Hydrogen in a hard sphere with a cubic field, an electric field and a magnetic field

In atomic units and without spin, H = ½(p + A)² − 1/r − 0.02(x⁴ + y⁴ + z⁴ − 3x²y² − 3y²z² − 3z²x²) + 0.1z, with A = 0.2(−y, x, 0), in the continuum ball r < 3, with ψ = 0 at its wall. Enclose E, the lowest level with L_z ≡ 0 mod 4. Levels are counted within that sector.

Bounds are rounded outwards (lower ones and floors down, upper ones up). Gaps come from the printed numbers.

Split off U = −0.02(x⁴ + y⁴ + z⁴ − 3x²y² − 3y²z² − 3z²x²) + 0.1z + 0.02(x² + y²), which is at least −1.62 − 0.3 = −1.92 in the ball. The rest, including 0.2L_z, separates, and local energies bound its first levels:
level | orbital (m) | at least | with U = −1.92
1 | 1s | −0.424 | −2.344
2 | 2p (0) | 0.481 | −1.439
3 | 2s | 1.111 | −0.809
4 | 3d (0) | 1.292 | −0.628
5 | 4f (0) | 2.203 | 0.283
6 | 5g (−4) | 2.437 | 0.517
7 | 3p (0) | 2.516 | 0.596
8 | 5g (0) | 3.237 | 1.317

Try f = (3 − r)Y(0, 0), where Y(ℓ, m) are normalized spherical harmonics with Condon–Shortley signs.
  (x⁴ + y⁴ + z⁴ − 3x²y² − 3y²z² − 3z²x²)Y(0, 0) = r⁴[(√70/42)Y(4, 4) + (1/3)Y(4, 0) + (√70/42)Y(4, −4)], and ⟨r⁴⟩ = 135/14.
  zY(0, 0) = r[(√3/3)Y(1, 0)], and ⟨r⟩ = 3/2.
  (x² + y²)Y(0, 0) = r²[(2/3)Y(0, 0) − (2√5/15)Y(2, 0)], and ⟨r²⟩ = 18/7.
With ⟨½p²⟩ = 5/9 and ⟨1/r⟩ = 5/6, E ≤ 5/9 − 5/6 + 6/175 ≤ −0.243, and the variance is 0.3392. Temple's bound E ≥ ⟨H⟩ − variance/(ρ − ⟨H⟩) needs a floor ρ under level 2 but above ⟨H⟩, and −1.439 is too low.

To raise it, replace U by sU − 1.92(1 − s), so that every level rises with s. A floor ρ for one level then stays valid at larger s. There, each negative root of (H − ρ)v = μ(H − ρ)²v in a basis gives a floor ρ + 1/μ for one of the levels below (Lehmann). With 263 polynomials, and each s chosen beforehand from their Ritz values:
s | floor used | new floors, from level 1 | seconds, given the matrices
0.35 | 1.317 for level 8 | −1.666, −0.762, −0.124, 0.021, 0.938, 1.196, 1.279 | 0.02
0.45 | 1.196 for level 6 | −1.472, −0.569, 0.071, 0.206, 1.123 | 0.02
0.9 | 1.123 for level 5 | −0.603, 0.291, 0.945, 1.035 | 0.02
1 | 0.945 for level 3 | −0.411, 0.480 | 0.02
With ρ = 0.480 as the floor for level 2, the single function f gives E ≥ −0.2435 − 0.3392/0.7235 ≥ −0.72. Four orthogonal functions, each normalized, do better:
function | row of H | row of H² | coefficient
(3 − r)Y(0, 0) | −0.243, 0.464, 0.093, 0 | 0.3985, 0.5797, 0.0596, 0.0803 | 10
(3 − r)(r − 3/2)Y(0, 0) | 0.464, 1.207, 0.061, 0.079 | 0.5797, 3.3300, 0.2032, 0.4226 | −2
r(3 − r)Y(1, 0) | 0.093, 0.061, 0.613, 0.509 | 0.0596, 0.2032, 0.9389, 3.1258 | −4
r(3 − r)(r − 15/8)Y(1, 0) | 0, 0.079, 0.509, 2.912 | 0.0803, 0.4226, 3.1258, 15.6615 | 1
That mixture has ⟨H⟩ ≈ −36.164/121 ≈ −0.299, ⟨H²⟩ ≈ 34.0583/121 ≈ 0.2815 and variance 0.192, so −0.55 ≤ E ≤ −0.29.

Lehmann's lower bound is Temple's for the best mixture. Here it and Ritz's upper bound use polynomials in r, x, y and z that vanish at the wall, and Δ ≈ 0.891 is the distance to level 2.
degree | functions | Lehmann from 0.480 | Ritz | gap/Δ | seconds, given the matrices
1 | 1 | −0.72 | −0.24 | 0.54 | 0.004
2 | 3 | −0.55 | −0.38 | 0.19 | 0.003
3 | 6 | −0.431 | −0.407 | 0.027 | 0.003
4 | 10 | −0.4160 | −0.4085 | 0.0084 | 0.003
5 | 17 | −0.4130 | −0.4100 | 0.0034 | 0.003
7 | 40 | −0.410395 | −0.410367 | 3.1e-5 | 0.004
9 | 77 | −0.410380 | −0.410369 | 1.2e-5 | 0.006
11 | 134 | −0.410369758 | −0.410369697 | 6.8e-8 | 0.01
The first floor, −1.439, is below E itself.

The best function has ⟨x⁴ + y⁴ + z⁴ − 3x²y² − 3y²z² − 3z²x²⟩ ≈ 0.185 (f has 0), ⟨z⟩ ≈ −0.121 (f has 0) and ⟨x² + y²⟩ ≈ 1.06 (f has 1.71), and its largest weights are 0.9927 on Y(0, 0), 0.0066 on Y(1, 0), 3.0e-4 on Y(4, 0), 1.6e-4 on Y(2, 0) and 1.5e-4 on Y(4, −4) (uncertified).

Scaling the applied fields:
factor | steps in s | level 2's floor before | after | lower | upper
0.1 | 1 | 0.289 | 0.481 | −0.42383 | −0.42382
0.3 | 1 | −0.095 | 0.481 | −0.42272 | −0.42271
0.7 | 3 | −0.863 | 0.481 | −0.41721 | −0.41720
1 | 4 | −1.439 | 0.480 | −0.41037 | −0.41036
1.3 | 5 | −2.015 | 0.476 | −0.40146 | −0.40145